Blume–Emery–Griffiths model on the bcc lattice, with J₁, K₁, h and D

The infinite bcc lattice consists of the integer points (x, y, z) with all three coordinates even or all odd, with metric R² = x² + y² + z². Each site has a spin S = 0 or ±1, and H = Σ J SᵢSⱼ + Σ K Sᵢ²Sⱼ² + Σ D Sᵢ² − Σ h Sᵢ, counting each pair once, with couplings labelled by symmetry class.

class | R² | example | pairs per site
1 | 3 | (0,0,0) to (1,1,1) | 4

Bound the ground-state energy per site, E₀, for (J₁, K₁, h, D) = (3, 2, 13, 1), (3, 1, 1, 4), (3, 2, 6, 8) and (−6, −3, 1, 6).

With spatial averages M = ⟨S⟩, Q = ⟨S²⟩, C = ⟨SᵢSⱼ⟩ and X = ⟨Sᵢ²Sⱼ²⟩, the energy per site is E = 4J₁C₁ + 4K₁X₁ − hM + DQ. An inequality that holds in every state of a small cluster can be averaged over all the cluster's symmetry images. That makes it a linear constraint on these moments in any configuration, periodic or not. Below, a, b, c, … are the values on a cluster's sites, in order, and brackets give the classes of their pairs. Each step adds a constraint that the last optimum violates, and minimizes E again. The steps were picked from a wider search, with the final certificate known.

For (3, 2, 13, 1), E = −13M + Q + 12C₁ + 8X₁. Term by term, E ≥ −25 at the moments (M, Q, C₁, X₁) = (1, 0, −1, 0).
On the site a (0,0,0), the integer N = a has ⟨N⟩ = M and ⟨N²⟩ = Q, so N(N−1) ≥ 0 gives L₁ = −M + Q ≥ 0. It was −1 at the last optimum; now linear programming gives E ≥ −24 at (1, 1, −1, 0).
On (0,0,0), (1,1,1) [in class 1], (a+b)(a+b−1) ≥ 0 gives L₂ = −M + Q + C₁ ≥ 0. It was −1; now E ≥ −12 at (1, 1, 0, 0).
On the sites of L₂, (a+b−1)(a+b−2) ≥ 0 gives L₃ = 1 − 3M + Q + C₁ ≥ 0. It was −1; now E ≥ −23/2 at (1/2, 1, −1/2, 0).
On the sites of L₂, −a² − b² + a²b² ≥ −1 in all 3² states, so L₄ = 1 − 2Q + X₁ ≥ 0. It was −1; now E ≥ −6 at (1/2, 1/2, 0, 0).
The certificate is E + 6 = L₁ + 12L₂ + 6L₄ + 2X₁, in which no term is negative. From above, a search of periodic cells suggests S = +1 where x ≡ 0 mod 2; otherwise S = 0 (2-site cell). Per cell SᵢSⱼ sums to 0 over 8 pairs, which matches the optimum, so E₀ = −6.
Relative to the ordering energy (a uniformly random configuration’s energy minus this one’s), 38/9 + 6 = 92/9, the gap went 186%, 176%, 59%, 54%, 0, and dropping one constraint reopens it to 75% (L₂) or 54% (L₄). Dropping just L₁ costs nothing. For general couplings the multipliers are h − 4J₁ on L₁, 4J₁ on L₂, (h − D)/2 on L₄ and (8K₁ − h + D)/2 on X₁. Varying h alone, the proof holds for 12 ≤ h ≤ 17.

For (3, 1, 1, 4), E = −M + 4Q + 12C₁ + 4X₁. With L₁ to L₄, E ≥ −11 at (−1, 0, −1, 0).
On the sites of L₂, (a+b)(a+b+1) ≥ 0 gives L₅ = M + Q + C₁ ≥ 0. It was −2; now E ≥ −4 at (0, 1/2, −1/2, 0).
The certificate is E + 4 = (13/2)L₂ + 4L₄ + (11/2)L₅. Take S = −1 where x ≡ 0 mod 2; otherwise S = +1 (2-site cell). Per cell SᵢSⱼ sums to −8 over 8 pairs, and the moments are (0, 1, −1, 1), so E₀ = −4.
Relative to the ordering energy, 40/9 + 4 = 76/9, the gap went 83%, 0, and dropping one constraint reopens it to 38% (L₂), 47% (L₄) or 83% (L₅). The simpler choice of S = 0 everywhere has moments (0, 0, 0, 0), so the certificate's nonzero term is L₄ = 1, and it lies 4·1 = 4 above the lower bound.

For (3, 2, 6, 8), E = −6M + 8Q + 12C₁ + 8X₁. With L₁ to L₅, E ≥ −2 at (0, 1/2, −1/2, 0).
On the sites of L₂, ab + a²b² ≥ 0 in all 3² states, so L₆ = C₁ + X₁ ≥ 0. It was −1/2; now E ≥ 0 at (0, 0, 0, 0).
The certificate is E = 7L₂ + L₅ + 4L₆ + 4X₁. Take S = 0 everywhere. Per cell SᵢSⱼ sums to 0 over 4 pairs, which matches the optimum, so E₀ = 0.
Relative to the ordering energy, 80/9, the gap went 23%, 0, and dropping one constraint reopens it to 17% (L₂) or 23% (L₆). Dropping just L₅ costs nothing. As Q = (1/2)L₂ + (1/2)L₅ − L₆ + X₁, and Q ≥ 0 always, any configuration within ε of E₀ has 0 ≤ Q ≤ (1/2)ε.

For (−6, −3, 1, 6), E = −M + 6Q − 24C₁ − 12X₁. With L₁ to L₆, E ≥ −36 at (0, 0, 1, 1).
On the sites of L₂, (b−a)(b−a−1) ≥ 0 gives L₇ = Q − C₁ ≥ 0. It was −1; now E ≥ −31 at (1, 1, 1, 1).
The certificate is E + 31 = L₁ + 5L₇ + 19(1 − C₁) + 12(1 − X₁). Take S = +1 everywhere. Per cell SᵢSⱼ sums to 4 over 4 pairs, which matches the optimum, so E₀ = −31.
Relative to the ordering energy, −4/3 + 31 = 89/3, the gap went 17%, 0, and dropping one constraint reopens it to 17% (L₇). Dropping just L₁ costs nothing. For general couplings the multipliers are h on L₁, D − h on L₇, h − 4J₁ − D on (1 − C₁) and −4K₁ on (1 − X₁). Varying h alone, the proof holds for 0 ≤ h ≤ 6.

The searches whose results were kept took 0.2 s.